A moment bootstrap for the spinless t–V model on the square lattice at n = 1/2

Spinless fermions move on an infinite two-dimensional lattice. The bond vectors, in the lattice basis, are (1,0), (0,1). Each site has four bonds.

  H = Σ_bonds [−t T_ij + V q_i q_j],

with T_ij = c†_i c_j + h.c. and q_i = n_i − ½. Here t = 1 and V = 1. There are n = 1/2 fermions per site, and e is the ground-state energy per site. Which families of operators raise the lower bound on e most?

Bounds on e are rounded outwards (lower ones down, upper ones up), and a tiny safety margin can shift even round values. Gaps and percentages come from the rounded bounds.

For any operators O_a, the matrix ⟨O_a† O_b⟩ is positive semidefinite. The expectation values (moments) of a ground state averaged over the symmetries of H, particle–hole included, obey this. So the least energy of all symmetric moments that do, and that have the given density, is a lower bound, which a sum of squares certifies. Sites are named by position, so 10 is the site at (1,0). The equation of motion
  [c(11), H] = −[c(01) + c(10) + c(12) + c(21)] + [q(01) + q(10) + q(12) + q(21)] c(11)
suggests which O to try.

Positive density matrices on single bonds, kept throughout, give e ≥ −2.5001. At that optimum the amplitudes g = ⟨c†_i c_j⟩ around a site have Σg² = 4 × 0.500² ≈ 1.000, above Pauli's limit ⟨n⟩(1 − ⟨n⟩) = 0.500 × 0.500 ≈ 0.250. Operators are taken from windows: those of radius 0 to 4, counted in bonds, around the sites 00 01 10 hold 3, 10, 21, 36 and 55 sites. Taking as O every c_i and c†_i in the largest window gives −1.3294. With windows of radius 0, 1, 2, 3 and 4 this bound is −1.9143, −1.3926, −1.3536, −1.3378 and −1.3294.

Upper bounds come from trial states. Uncorrelated sites, filled at random, have energy 0. A Hartree–Fock state in a doubled cell (densities that differ by up to 0.62 on equivalent sites) gives e ≤ −0.9564. Separate strips holding 9/10 of the bonds, in matrix-product states of bond dimension 50, give e ≤ −0.9073. A gap is the distance from a lower bound to −0.9564, relative to the energy 0.9564 gained over the uncorrelated sites.

Each round now tries every remaining family and keeps the best. One-site operators fill the window of radius 4, and the others that of radius 3, which has 56 bonds. Here a pair i, j is a bond; a triple i, j, k is any three connected sites; l is two bonds from i. Adjoints are included. The 7-site ρ is the density matrix of the sites 00 01 02 10 11 12 21. A ground state also has ⟨[H, O]⟩ = 0, which is tried for number-conserving O of low degree whose equation needs no new moments. Trials above a size limit were skipped. Each entry is the rise of the rounded lower bound, in percent of the distance 0.3730 from −1.3294 to the upper bound, and 0 stands for anything under 0.05.
family | new moments at first | round 1 | round 2 | round 3
{n_i, c†_i c_j} | 128 | 37.5 | 2.7 | 0.6
c_i c_j | 49 | 0 | 0 | 0
q_i c_j | 116 | 83.8 | kept | kept
q_i q_j | 49 | 0 | 0 | 0
c_i c_j c_k | 132 | 0 | 0 | 0.1
c†_i c_l | 253 | 0 | 0 | 0
c_i c_l | 128 | 0 | 0 | 0
q_i c_l | 274 | 0 | not tried | not tried
7-site ρ | 309 | 75.7 | 3.2 | kept
⟨[H, O]⟩ = 0 | 0 | no equations | no equations | 0.1
Most of what 7-site ρ offered in round 1 is also supplied by q_i c_j. Most of what {n_i, c†_i c_j} offered in round 1 is also supplied by q_i c_j.

In the ladder each row adds to those above it. The last columns are some uncertified means at one optimum. Sums and limits use their unrounded values.
added | moments | largest matrix | seconds for this solve alone | lower bound | gap | T_ij | q_i q_j | Σg² | Pauli's limit
bonds only | 2 | 2 | <0.1 | −2.5001 | 161% | 1.000 | −0.250 | 1.000 | 0.250
c_i | 16 | 55 | <0.1 | −1.3294 | 39% | 0.415 | −0.250 | 0.172 | 0.250
q_i c_j | 132 | 167 | 0.6 | −1.0167 | 6.3% | 0.374 | −0.134 | 0.140 | 0.250
7-site ρ | 429 | 167 | 0.9 | −1.0048 | 5.1% | 0.374 | −0.129 | 0.140 | 0.250
{n_i, c†_i c_j} | 545 | 168 | 2 | −1.0024 | 4.8% | 0.374 | −0.127 | 0.140 | 0.250

From the bound −1.0024 after round 3, leaving out c_i costs 0.0761; q_i c_j costs 0.0393; 7-site ρ costs 0.0041; {n_i, c†_i c_j} costs 0.0024.

The gap 0.0460 of the best bound splits among the terms of H by the difference of their uncertified means:
term | coefficient per site | mean in the bound | in the best trial state | part of the gap
T_ij | −2 | 0.374 | 0.350 | 0.048
q_i q_j | 2 | −0.127 | −0.128 | −0.002

Result: −1.0024 ≤ e ≤ −0.9564, a gap of 4.8%.